Temple's bound for an electron and 5 charges in a centred flattened tetrahedron

Centre 1 (charge 3) is at (0,0,0); centres 2,3 (charge −0.5) are at height z = 0.84, 2.88 from the z axis, at azimuths 0° and 180°; centres 4,5 (charge −0.5) are at height z = −0.84, 2.88 from the z axis, at azimuths 90° and 270°. They are held fixed. An electron in ℝ³, at distances r₁, …, r₅ from them, has H = −½Δ − 3/r₁ + 0.5/r₂ + 0.5/r₃ + 0.5/r₄ + 0.5/r₅ in atomic units. We enclose its ground energy E from a trial function's mean ⟨H⟩ and variance σ².

Bounds are rounded outwards (lower ones down, upper ones up), and gaps come from the printed numbers. Each basis's ⟨H⟩ and Eckart's numerator are rounded up, and ρ and Eckart's denominator down.

The point group D₂d makes the sites within {2–5} equivalent. The distances, which the sums use unrounded, are
site | to 1 | to 2 | to 3 | to 4 | to 5 | others' charge/distance, summed | ⟨H⟩ in its 1s orbital
1 | 0 | 3 | 3 | 3 | 3 | −0.667 | −3.83
2 | 3 | 0 | 5.76 | 4.41 | 4.41 | 0.686 | –

The ground state has no node, so the group leaves it unchanged, and all trial functions below are invariant too. If ρ is at most the next level of that symmetry, then ⟨(H−E)(H−ρ)⟩ ≥ 0, so E ≥ ⟨H⟩ − σ²/(ρ − ⟨H⟩) once ⟨H⟩ < ρ. Birman–Schwinger with N Sturmian shells on each of the 5 sites and a bounded tail certifies these floors under the first three such levels:
N | lowest | second | third | time
2 | −4.50 | −0.890 | −0.501 | 10 ms
4 | −4.47 | −0.589 | −0.235 | 20 ms
6 | −4.23 | −0.578 | −0.135 | 20 ms
8 | −4.07 | −0.567 | −0.121 | 70 ms
12 | −3.94 | −0.540 | −0.120 | 0.5 s
13 | −3.919 | −0.5335 | −0.1190 | 0.9 s
So take ρ = −0.534.

As a first trial function u, add up
2e^(−0.8r₁²) + 10e^(−4r₁²) + 8e^(−25r₁²).
With T = −½Δ and V = T − H, normalized u has ⟨T⟩ = 4.67, ⟨V⟩ = 8.45, ‖Tu‖² = 77.6, 2⟨Tu,Vu⟩ = 188.5 and ⟨V²⟩ = 145.6. So ⟨H⟩ is in [−3.78, −3.77] and σ² = ‖Hu‖² − ⟨H⟩² ≈ 77.6 − 188.5 + 145.6 − 14.3, from unrounded integrals, is at most 20.6, which gives E ≥ −3.78 − 20.6/3.236 ≥ −10.2.

Now give each site Gaussians with exponents 0.2×2.5ʲ, j = 0–31 for s, 1–10 for p, 1–6 for d and 2–4 for f, and keep their combinations of that symmetry; the interval integrals take 2.8 s. Temple uses the Ritz vector, and Lehmann's bound is Temple's maximized over the basis, which grows in j or in angular momentum, whichever gives the smaller σ². The split is the percentage of σ² within 0.04 of a site, from 0.04 to 0.4, and beyond 0.4 (uncertified).
basis | size | ⟨H⟩ | σ² ≤ | split | Temple | Lehmann | its gap/(−E)
s, j≤3 | 8 | −3.398 | 20.1 | 38/54/8 | −10.42 | −4.36 | 25%
s, j≤6 | 14 | −3.820 | 15.2 | 87/13/<1 | −8.45 | −4.34 | 14%
s, j≤10 | 22 | −3.833 | 3.06 | 99/1/<1 | −4.77 | −4.18 | 9.1%
s, j≤15 | 32 | −3.8333 | 0.320 | 100/<1/<1 | −3.931 | −3.915 | 2.1%
s, j≤20 | 42 | −3.83332 | 0.0329 | 99/<1/1 | −3.8433 | −3.8430 | 0.25%
s, j≤25 | 52 | −3.83332 | 0.00361 | 92/1/7 | −3.8345 | −3.8344 | 0.028%
s, j≤31 | 64 | −3.833326 | 0.000520 | 44/7/49 | −3.83349 | −3.83348 | 0.0040%
sp, j≤31 | 84 | −3.833329 | 0.000508 | 44/8/48 | −3.83349 | −3.83348 | 0.0039%
spd, j≤31 | 108 | −3.833336 | 0.000478 | 48/9/43 | −3.83349 | −3.83347 | 0.0035%
spdf, j≤31 | 123 | −3.833336 | 0.000465 | 49/8/43 | −3.83348 | −3.83347 | 0.0035%
In the last row Temple's bound is 0.000465/3.30 ≈ 0.00014 under ⟨H⟩, and beats the Sturmian floor −3.919.

Raising the top exponent from 186265 to 1.8×10⁷ divides σ² by 9.7 and lifts Temple's bound by 0.088, while the unrounded ⟨H⟩ moves by 6×10⁻⁸. A missing cusp costs variance in proportion to (charge × ψ)² at the site. The best ψ has |ψ| = 2.9 at {1} and |ψ| = 0.00026 at {2–5}, which, counting every site, predicts shares of 100% and <1%; within 0.04 of the sites, the row s, j≤15 has 100% and <1%. In the row s, j≤3, Lehmann's vector cuts Temple's error, measured from −3.833336, 13-fold although only 16% of it is the wanted state; 84% is the last row's second Ritz state, at −0.473.

Leaving out some of the 123 functions moves the two unrounded bounds as follows:
left out | ⟨H⟩ rises by | Lehmann falls by
j>10 | 6.1×10⁻⁵ | 0.33
exponents up to 0.5 | 0.0044 | 0.0011
p | 7.1×10⁻⁷ | 1.0×10⁻⁶
d | 6.7×10⁻⁶ | 5.6×10⁻⁶
f | 6.7×10⁻⁷ | 1.6×10⁻⁶
those on {1} | 3.1 | 6.3
those on {2–5} | 1.5×10⁻⁶ | 2.3×10⁻⁶

With ρ = −0.89 from N = 2, Temple's last gap would be 0.00016 in place of 0.00014. Lehmann's method with two levels under ρ = −0.119 gives E ≥ −3.83346. Its floor for the second level of this symmetry, with the second Ritz value, puts that level in [−0.485, −0.472], which is [3.348, 3.362] above E. By Eckart's inequality, at most (⟨H⟩ − E)/(ρ − E) ≤ 0.00013/3.29 ≤ 4.0×10⁻⁵ of the last Ritz vector's squared norm lies outside the true state. Altogether −3.83346 ≤ E ≤ −3.833336.